A parabolic quantum dot with Rashba coupling in a magnetic field

An electron in the continuum plane has H = ½π² + 1.125r² + (σ_xπ_y − σ_yπ_x) + σ_z, with π = p + 2(−y, x) for a field B = 4, Pauli matrices σ and ħ = m = e = 1. Enclose E, the lowest level with J = L_z + σ_z/2 = −1/2.

Bounds, including intermediate ones, are rounded outwards (lower ones down, upper ones up). Relative gaps and percentages come from the printed numbers.

The Fock–Darwin frequencies are Ω = √(2.25 + 4) = 2.5 and Ω ± B/2 = 4.5 and 0.5. With n₊ and n₋ circular quanta, L_z = n₊ − n₋ and the energy is 2.5 + 4.5n₊ + ½n₋ + σ_z. The coupling raises n₊ while turning ↑ to ↓, with the squared element (1·4.5)²(n₊ + 1)/2.5 = 8.1(n₊ + 1), and raises n₋ while turning ↓ to ↑, with 0.1(n₋ + 1). The sector is a chain with energies aᵢ and bonds bᵢ from i to i + 1:
i | n₊, n₋, spin | aᵢ | bᵢ²
0 | 0, 0, ↓ | 1.5 | 0.1
1 | 0, 1, ↑ | 4 | 8.1
2 | 1, 1, ↓ | 6.5 | 0.2
3 | 1, 2, ↑ | 9 | 16.2
4 | 2, 2, ↓ | 11.5 | 0.3
5 | 2, 3, ↑ | 14 | 24.3
6 | 3, 3, ↓ | 16.5 | 0.4
7 | 3, 4, ↑ | 19 | 32.4

Read as a gauge field, the coupling costs 1, and the diamagnetic inequality gives H ≥ 1.5 − 1 − 1 = −0.5. Completing a square on each mode instead leaves 2.5 + 1 − 1.8 for ↑ and 2.5 − 1 − 0.2 for ↓, so H ≥ 1.3.

Cutting the chain gives upper bounds. For lower bounds, Cauchy–Schwarz trades each bond b of the tail for shifts −w and −b²/w of its two sites. If the tail then stays above ε, there are at most as many levels below ε as negative pivots dᵢ = aᵢ − ε − bᵢ²/dᵢ₊₁.

Keep 3 sites, with w alternating between 0.034 and 1.7 from b₂ on. Site 3 becomes 9 − 1.7 − 0.2/0.034 ≥ 1.41764, and site 4 becomes 11.5 − 0.034 − 16.2/1.7 ≥ 1.93658. Every two sites these rise by 2.1 and 0.24. At ε = 1.40009:
  d₂ = 5.09991 − 0.034 ≈ 5.06591
  d₁ = 2.59991 − 8.1/5.06591 ≈ 1.000987
  d₀ = 0.09991 − 0.1/1.000987 ≈ 0.0000086
With no negative pivots, E ≥ 1.40009. The plain cut at ε = 1.40104 has
  d₂ = 5.09896
  d₁ = 2.59896 − 8.1/5.099 ≈ 1.0104
  d₀ = 0.09896 − 0.1/1.0104 ≈ −0.000011
With one negative pivot, E ≤ 1.40104.

Keep 6 sites, with w alternating between 1.7 and 0.026 from b₅ on. Site 6 becomes 16.5 − 0.026 − 24.3/1.7 ≥ 2.179882352, and site 7 becomes 19 − 1.7 − 0.4/0.026 ≥ 1.915384615. Every two sites these rise by 0.24 and 1.2. At ε = 1.400114849:
  d₅ = 12.599885151 − 1.7 ≈ 10.9
  d₄ = 10.099885151 − 0.3/10.9 ≈ 10.072362
  d₃ = 7.599885151 − 16.2/10.072362 ≈ 5.991524
  d₂ = 5.099885151 − 0.2/5.991524 ≈ 5.06650466
  d₁ = 2.599885151 − 8.1/5.06650466 ≈ 1.001149821
  d₀ = 0.099885151 − 0.1/1.001149821 ≈ 0.0000000010
With no negative pivots, E ≥ 1.400114849. The plain cut at ε = 1.400114942 has
  d₅ = 12.599885058
  d₄ = 10.099885058 − 0.3/12.5999 ≈ 10.0760753
  d₃ = 7.599885058 − 16.2/10.0760753 ≈ 5.99211621
  d₂ = 5.099885058 − 0.2/5.99211621 ≈ 5.0665078682
  d₁ = 2.599885058 − 8.1/5.0665078682 ≈ 1.00115074026
  d₀ = 0.099885058 − 0.1/1.00115074026 ≈ −0.00000000024
With one negative pivot, E ≤ 1.400114942.

In exact arithmetic, with gaps relative to the oscillator energy 2.5:
sites | first w | lower | upper | relative gap | seconds
1 | 0.11 | 1.38 | 1.51 | 0.052 | 0.02
2 | 1.7 | 1.390 | 1.461 | 0.028 | 0.04
3 | 0.034 | 1.40009 | 1.40104 | 3.8e-4 | 0.04
4 | 1.7 | 1.40010 | 1.40032 | 8.8e-5 | 0.04
5 | 0.028 | 1.40011483 | 1.40011553 | 2.8e-7 | 0.04
6 | 1.7 | 1.400114849 | 1.400114942 | 3.7e-8 | 0.04

The eigenstate's weights on sites 0 to 5 are about 0.8838, 0.0882, 0.0278, 1.6e-4, 2.5e-5 and 6.2e-8 (uncertified). They give ⟨σ_z⟩ ≈ −0.823. Second-order perturbation theory from site 0 gives 1.5 − 0.1/2.5 ≈ 1.4600, which is above the best upper bound by 2.4% of 2.5.

The lowest level at six values of J:
J | without the coupling | lower | upper
3/2 | 8 | 5.02920 | 5.02921
1/2 | 3.5 | 1.63570 | 1.63571
−1/2 | 1.5 | 1.40011 | 1.40012
−3/2 | 2 | 1.81867 | 1.81868
−5/2 | 2.5 | 2.24799 | 2.24800
−7/2 | 3 | 2.68459 | 2.68460
Of these, J = −1/2 is the lowest. Any other J has n₊ ≥ 2 or n₋ ≥ 4, so its quanta carry at least 2. Completing squares with a share 0.8 of that energy absorbs the coupling, and leaves at least 2.5 + 0.2·2 + min(1 − 1.8/0.8, −1 − 0.2/0.8) ≥ 1.650, so J = −1/2 is the ground state.